Testing whether energies add for a three-term power-law potential in three dimensions

(a) A particle in three dimensions has H = −∇² + V with V = r³/4 − 4/r + 6/r² (ħ²/2m = 1). E₀ is its lowest energy. The ground state has no node, so work among radial states. Here ∇²ψ = ψ″ + 2ψ′/r, with weight r². Let e₁ and e₂ be the corresponding energies with V replaced by V₁ = r³/4 and by V₂ = 6/r² − 4/r. Prove or refute the claim E₀ ≥ e₁ + e₂.
(b) As in (a), with V = r³/4 − 6/r + 6/r² and V₂ = 6/r² − 6/r.

Bounds are rounded outwards (lower ones down, upper ones up). Percentages and bounds on e₁ + e₂ come from the rounded numbers as printed.

(a) Adding the two Hamiltonians counts the kinetic energy twice, so the claim is not automatic. For real W(r), integrating ‖ψ′ + Wψ‖² by parts gives H = A†A + U, with A = d/dr + W and U = V + div W − W², where div W = W′ + 2W/r (it is enough to treat ψ that vanish near r = 0). As A†A ≥ 0, H ≥ inf U, and a number lies under U if the difference can be written with no negative term.

For V₁. The state ψ = e^(−a²r²/2) has ⟨rⁿ⁺²⟩/⟨rⁿ⟩ = (n + 3)/(2a²) and ⟨r⟩ = 2/(√π·a), and kinetic energy 3a²/2. So ⟨H⟩ = 3a²/2 + 1/(√π·a³), which has a minimum near a = 0.892, and a = 7/8 gives e₁ ≤ 147/128 + 512/(343√π) < 2.00.

For V₂. Take ψ = φ = r² e^(−2r/3), so that ψ′/φ = 2/r − 2/3. Averaging over the normalized φ², ⟨rⁿ⁺¹⟩/⟨rⁿ⟩ = 3(n + 7)/4, so ⟨1/r²⟩ = 8/135 and ⟨1/r⟩ = 2/9. Then
  kinetic = ⟨4/9 − 8/(3r) + 4/r²⟩ = 4/9 − 16/27 + 32/135 = 4/45
  potential = ⟨−4/r + 6/r²⟩ = −8/9 + 16/45 = −8/15
and e₂ ≤ 4/45 − 8/15 = −4/9 < −0.44.

For V. With W = ar, U = r³/4 − a²r² + 3a − 4/r + 6/r², and inf U is largest near a = 0.536. For W = r/2,
  div W = 3/2 and W² = r²/4
  U = r³/4 − r²/4 + 3/2 − 4/r + 6/r²
  r²(U − 901/540) = r⁵/4 − r⁴/4 − 91r²/540 − 4r + 6 = (r − 5/3)²(r³/4 + 7r²/12 + 5r/4 + 163/80) + (49/144)(r − 1)² ≥ 0
so E₀ ≥ 901/540 > 1.66.

So e₁ + e₂ ≤ 1.56 < 1.66 ≤ E₀, and the claim is true here. Numerically (uncertified) e₁ ≈ 1.982, e₂ ≈ −0.444 and E₀ ≈ 2.879, so the sum is off by 66% of the zero-point energy (2.04).

(b) For V₁. The state ψ = e^(−a²r²/2) has ⟨rⁿ⁺²⟩/⟨rⁿ⟩ = (n + 3)/(2a²) and ⟨r⟩ = 2/(√π·a), and kinetic energy 3a²/2. So ⟨H⟩ = 3a²/2 + 1/(√π·a³), which has a minimum near a = 0.892, and a = 7/8 gives e₁ ≤ 147/128 + 512/(343√π) < 2.00.

For V₂. Take ψ = φ = r² e^(−r), so that ψ′/φ = 2/r − 1. Averaging over the normalized φ², ⟨rⁿ⁺¹⟩/⟨rⁿ⟩ = (n + 7)/2, so ⟨1/r²⟩ = 2/15 and ⟨1/r⟩ = 1/3. Then
  kinetic = ⟨1 − 4/r + 4/r²⟩ = 1 − 4/3 + 8/15 = 1/5
  potential = ⟨−6/r + 6/r²⟩ = −2 + 4/5 = −6/5
and e₂ ≤ 1/5 − 6/5 = −1.

For V. With W = br + a/r, U = r³/4 − b²r² + 3b − 2ab − 6/r + (−a² + a + 6)/r², and inf U is largest near a = −1.46 and b = 0.989. For W = r − 22/(15r),
  div W = 3 − 22/(15r²) and W² = r² − 44/15 + 484/(225r²)
  U = r³/4 − r² + 89/15 − 6/r + 536/(225r²)
  r²(U − 3/2) = r⁵/4 − r⁴ + 133r²/30 − 6r + 536/225 = (r − 11/5)²[(1/4)r(r − 1)² + (3/5)(r − 17/20)² + 17/6000] + (1/8)(r − 106/75)² + 517/25000 ≥ 0
so E₀ ≥ 3/2 = 1.5.

So e₁ + e₂ ≤ 1.00 < 1.50 ≤ E₀, and the claim is true here. Numerically (uncertified) e₁ ≈ 1.982, e₂ ≈ −1.000 and E₀ ≈ 1.589, so the sum is off by 28% of the zero-point energy (2.13).